Is there a complete gap above band 1 of a centred rectangular lattice with plane group c2mm?

An atom in the infinite continuum has H = −∇² + V with

V = 8 cos x cos y + 5 cos 2y.

The coordinates are the phases bᵢ·r of the conventional cell's reciprocal basis, so ∇² = ∂x² + 1.5∂y², with energies in units of ħ²b₁²/2m. Reciprocal vectors G = (h, j) have integer entries with h + j even, and |G|² = h² + 1.5j². Bound Δ = min E₂(k) − max E₁(k), over the whole Brillouin zone of the primitive cell.

Bounds are rounded outwards (lower ones down, upper ones up), and squared distances are rounded up. Percentages and bounds on Δ come from the printed numbers, unless marked “before rounding” or “by slope”.

Term by term V ≥ −(8×1 + 5×1) = −13, and subdividing the cell proves V ≥ v = −6.61.

Symmetry and time reversal leave 1/4 of the zone, a quadrilateral with corners Γ = (0, 0), (1, 0), (1, 1/6) and (0, 5/6), where |k|² ≤ 25/24. Plane waves up to a cutoff give upper bounds. On the rest H(k) ≥ d(G) = (|G| − |k|max)² − 6.61. If every d exceeds −1.5, subtracting Σ V|G⟩⟨G|V/(d + 1.5) over them (Schur) gives a lower matrix, whose levels below −1.5 are lower bounds at every k. Where a coarse search puts the edges, the two matrices give:

G² up to | waves | least d | E₁ at (1, 0) | E₂ at (1, 0)
6 | 9 | (√10 − 1.02)² − 6.61 ≈ −2.0 | ≤ −2.234, no lower bound | ≤ −1.523, no lower bound
16 | 23 | (√22 − 1.02)² − 6.61 ≈ 6.9 | [−2.704, −2.650] | [−2.232, −2.125]
38.5 | 51 | (√40 − 1.02)² − 6.61 ≈ 21.5 | [−2.67107, −2.67057] | [−2.16680, −2.16630]
74.5 | 99 | (√82.5 − 1.02)² − 6.61 ≈ 58.4 | [−2.670876, −2.670875] | [−2.166615, −2.166613]

With 99 waves, the symmetry points and corners show that Δ ≤ −2.166 + 2.671 = 0.505:

k | levels for V = 0 | E₁ | E₂
Γ | 0, 5/2 (×4) | [−3.031, −3.030] | [−1.559, −1.558]
(1/2, 1/2) | 5/8 (×2) | [−2.871, −2.870] | [−1.993, −1.992]
(1, 0) | 1 (×2) | [−2.671, −2.670] | [−2.167, −2.166]
(1, 1/6) | 25/24 (×3) | [−2.713, −2.712] | [−2.113, −2.112]

In between, use that H(k) − |k|² is affine in k. Cut the domain into six cells and freeze the lowest state of each centre. Its energy is at least E₁ and convex in k, so the corners prove E₁ ≤ −2.488:

corners | top Ritz value there
Γ, (1/2, 0), (1/2, 1/12) | −2.982, −2.864, −2.859
Γ, (1/2, 1/12), (1/2, 1/2) | −2.925, −2.856, −2.672
Γ, (1/2, 1/2), (0, 5/6) | −2.789, −2.740, −2.508
(1/2, 0), (1, 0), (1/2, 1/12) | −2.850, −2.488, −2.849
(1/2, 1/12), (1, 0), (1, 1/6) | −2.720, −2.599, −2.632
(1/2, 1/12), (1, 1/6), (1/2, 1/2) | −2.766, −2.562, −2.797

For E₂, cut the domain afresh, and in each cell add to the lower matrix a large multiple of the projector on the centre's lowest state. That has rank one, so the least eigenvalue μ is still at most E₂. For any point c, μ − |k − c|² is concave in k, so its least value at the corners bounds the whole cell. With rounded entries this gives E₂ ≥ −2.211:

corners | μ there | c | squared distance to c | least difference
Γ, (1/2, 1/12), (1/2, 1/2) | −1.588, −1.960, −2.134 | (0.5, 0.43) | 0.528, 0.181, 0.008 | −2.142
Γ, (1/2, 1/2), (0, 5/12) | −1.613, −2.119, −1.774 | (0.45, 0.45) | 0.507, 0.007, 0.205 | −2.126
Γ, (1, 0), (1/2, 1/12) | −1.560, −2.168, −1.960 | (0.8, 0) | 0.640, 0.040, 0.101 | −2.208
(0, 5/12), (1/2, 1/2), (0, 5/6) | −1.801, −2.016, −2.164 | (0.16, 0.73) | 0.173, 0.195, 0.042 | −2.211
(1/2, 1/12), (1, 0), (1, 1/6) | −1.966, −2.182, −2.135 | (0.96, 0.01) | 0.220, 0.002, 0.039 | −2.186
(1/2, 1/12), (1, 1/6), (1/2, 1/2) | −2.027, −2.113, −2.017 | (0.8, 0.28) | 0.149, 0.060, 0.163 | −2.180

Conversely, E₁ ≥ −2.6708760 at (1, 0) and E₂ ≤ −2.1666134 there too, so Δ ≤ 0.5042626. The slack is the distance to that, as a share of its size. Now bisect the worst cell repeatedly, each half keeping its parent's bound if that is better. Here the corner values and distances aren't rounded. For comparison, the last column uses only that √(E + 6.61) has slope at most 1 in k, with at least as many cells.

cells | max E₁ ≤ | min E₂ ≥ | Δ ≥ | slack | time | Δ ≥, by slope
2 + 2 | −2.300 | −2.590 | −0.290 | 158% | 72 ms | −4.757
6 + 6 | −2.488 | −2.207 | 0.281 | 44% | 0.3 s | −3.172
24 + 24 | −2.660 | −2.168 | 0.492 | 2.4% | 1.3 s | −0.895
100 + 100 | −2.6708757 | −2.1666145 | 0.5042612 | 0.00028% | 5.9 s | −0.036

So 0.5042612 ≤ Δ ≤ 0.5042626, and the gap is complete. Before rounding, the cutoff's uncertainty in the two levels behind the upper bound makes up nearly all of this interval. Discarding the cells whose bounds rule them out puts the maximum within 0.0016 of (1, 0) and the minimum within 0.002 of (1, 0), up to symmetry.

The same proof at other depths gives:

V scaled by | max E₁ | min E₂ | Δ
0.25 | [0.318, 0.319] | [0.593, 0.594] | [0.274, 0.276]
0.5 | [−0.608, −0.607] | [−0.116, −0.115] | [0.491, 0.493]
0.75 | [−1.612, −1.611] | [−1.105, −1.104] | [0.506, 0.508]
1 | [−2.6708760, −2.6708757] | [−2.1666145, −2.1666134] | [0.5042612, 0.5042626]